A strict-correlation bound on the ground state of three electrons hopping on 6 sites of a body-centred cubic lattice

A finite lattice model has three spin-polarized electrons, at most one per site. With coordinates in units of 1/√3, the sites are A (1,1,0), B (3,1,0), C (0,0,1), D (0,2,1), E (2,2,1), F (1,3,2). The Coulomb pair energy 120/r is rounded to w = 120, 104, 73, 63, 60 at squared distances r² = 1, 4/3, 8/3, 11/3, 4. An attraction −w to each of A, C and F (−170 on the site itself) gives the rounded site energies v = A −363, B −227, C −353, D −344, E −313, F −306. With n_i counting the particles on site i, the Hamiltonian is Ĥ = T + Σ v_i n_i + W, where W is the total repulsion and T hops with amplitude −t = −5 along the bonds AC, AD, AE, BE, DF, EF. E₀ is its lowest eigenvalue.

Bounds are rounded outwards (lower ones down, upper ones up). Gaps come from the printed numbers.

The pair energies are
    B   C   D   E   F
A 104 120 120 120  73
B      63  63 120  60
C         104  73  63
D             104 120
E                 120

Upper bounds. Without hopping, the best configuration (list of occupied sites) is ACF, with repulsion 120 + 73 + 63 = 256 and site energy −1022, so E₀ ≤ −766. A trial vector from diagonalizing 20 states gives E₀ ≤ −767.93, with ⟨n⟩ = A 0.98, B 7×10⁻⁵, C 1.00, D 0.02, E 0.02, F 0.98. Gaps are relative to the 1.93 that hopping gains.

Lower bounds. For any potential u, Ĥ = (T + Σ (v_i + u_i) n_i) + (W − Σ u_i n_i). The first part describes free fermions, and is at least the sum of its lowest filled levels, which are rounded down here. The second is classical, and is at least its minimum over the 20 configurations.
1. Take u = 0. The filled levels sum to −366.48 − 351.44 − 343.24 = −1061.16. The classical minimum is 186, at BCF. So E₀ ≥ −875.16 (gap 5556%).
2. Take u = −v, which leaves bare hopping. The filled levels sum to −11.24 − 4.01 − 2.78 = −18.03. The classical minimum is 256 − 1022 = −766, at ACF. So E₀ ≥ −784.03 (gap 834%).
3. Take the mean field of the trial occupations, Σ_{j≠i} w_ij ⟨n_j⟩, rounded and shifted: u = (57, 88, 44, 202, 171, 0). The filled levels sum to −312.84 − 306.32 − 302.47 = −921.63. The classical minimum is 287 − 461 = −174, at BDE. So E₀ ≥ −1095.63 (gap 16979%).
4. Maximize over u, which is Kohn–Sham theory with the strictly correlated functional, and round: u = (82, 0, 25, 81, 51, 25). The filled levels sum to −328.54 − 285.18 − 280.73 = −894.45. The classical minimum is 287 − 163 = 124, at ABD (tied with ACF, BCD and CDE). So E₀ ≥ −770.45 (gap 131%).

Before u is rounded, mixtures of the free ground states and of the classical minima share one density, A 0.92, B 0.0006, C 1.00, D 0.08, E 0.08, F 0.92 (uncertified). The determinant of the filled levels is itself a trial state, with energy at most −765.2. The gap of 2.52 has two sources: the trial vector lies 1.38 above step 4's sum of levels and 1.14 above its classical minimum. Five of the vector's likeliest configurations are
configuration | repulsion W | Σu | W − Σu above its minimum | probability
ACF | 120 + 73 + 63 = 256 | 132 | 0 | 0.9637
CEF | 73 + 63 + 120 = 256 | 101 | 31 | 0.0092
CDF | 104 + 63 + 120 = 287 | 131 | 32 | 0.0091
ACE | 120 + 120 + 73 = 313 | 158 | 31 | 0.0090
ACD | 120 + 120 + 104 = 344 | 188 | 32 | 0.0089

Changing the hopping, with u optimized anew and each gap relative to that hopping's gain:
t | E₀ ≥, with u = 0 | E₀ ≥, best u | E₀ ≤ | gap
2 | −874.2 | −766.831 | −766.318 | 161%
5 | −875.2 | −770.45 | −767.93 | 131%
8 | −877.0 | −775.47 | −770.74 | 99.79%
20 | −891.6 | −799.55 | −789.17 | 45%
80 | −1076.0 | −989.67 | −976.55 | 6.2%
200 | −1496.9 | −1417.78 | −1404.06 | 2.2%